Proving the ground-state spin of a pentagonal bipyramid as a site energy varies

The seven sites have one orbital each, and the 15 bonds are 1–2–3–4–5–6, 1–5, 1–6, 1–7, 2–6, 2–7, 3–6, 3–7, 4–6, 4–7 and 5–7. The Hamiltonian is H = −t Σ hᵢⱼ + U Σ nᵢ↑nᵢ↓, where hᵢⱼ = Σσ (c†ᵢσ cⱼσ + h.c.) hops along a bond. Here t = −1 and U = 6, so energies are in units of |t|.

Let H(λ) be this Hamiltonian with the energy of sites 6 and 7 raised by λ. E(S) is the finite model's lowest energy with four electrons and total spin S. Which spin is lowest at each point of 1.5 ≤ λ ≤ 5?

Lower bounds are rounded down, intervals where the spin is proved are rounded inwards, and those that contain a crossing outwards. Percentages come from the printed intervals.

Values on a grid prove nothing in between, but each E is a minimum of functions linear in λ, and so is concave. It therefore lies above the chord through any two lower bounds, between their points, and below the straight line ⟨H(λ)⟩ of any one trial state, whose slope is that state's occupation of the shifted sites. The lower bounds below come from verified Cholesky factorizations (the numbers of multiplets are 196 for S = 0 and 210 for S = 1; 0.1 s in all), and the lines from the lowest state at each point, rounded upwards.

λ | E(0) ≥ | line above E(0) | E(1) ≥ | line above E(1) | other spins ≥
1.5 | −4.6676 | −6.1378 + 0.9803λ | −5.0088 | −6.5182 + 1.0064λ | −4.0402
2.95 | −4.2445 | −4.6629 + 0.1419λ | −4.2507 | −5.4779 + 0.4161λ | −3.3408
3 | −4.2375 | −4.6512 + 0.138λ | −4.2300 | −5.4639 + 0.4114λ | −3.3196
5 | −4.0603 | −4.345 + 0.057λ | −3.5814 | −4.8099 + 0.2458λ | −2.6181

The lines above E(0) from λ = 3 and 5 meet at λ ≈ 3.7802, at a height of −4.1295. The nearest rival chord, under E(1), is at −3.9770 there and clears both ends too, so S = 0 on that whole interval. Between λ = 2.95 and 3, the chord under E(0) minus the line −5.4779 + 0.4161λ above E(1) goes from 0.005905 to −0.0079, which gives S = 1 from 2.95 up to 2.9713. Between λ = 3 and 2.95, the chord under E(1) minus the line −4.6512 + 0.138λ above E(0) goes from 0.0072 to −0.0066, which gives S = 0 from 3 down to 2.974. The points were chosen one at a time, each near the middle of a long stretch that was still open. Using every interval's chords and the lines from its two ends, they decide this much:

point added | proved | share of the range left open
1.5 and 5 | S = 1 on (1.5, 1.9); S = 0 on (3.64, 5) | 50%
3 | S = 1 on (1.5, 2.937); S = 0 on (2.982, 5) | 1.3%
2.95 | S = 1 on (1.5, 2.9713); S = 0 on (2.9736, 5) | 0.066%

The triplet and the singlet cross somewhere in 2.9713 ≤ λ ≤ 2.9736. At λ = 2.95 their lines' slopes are 0.4161 and 0.1419, so raising λ favours the singlet.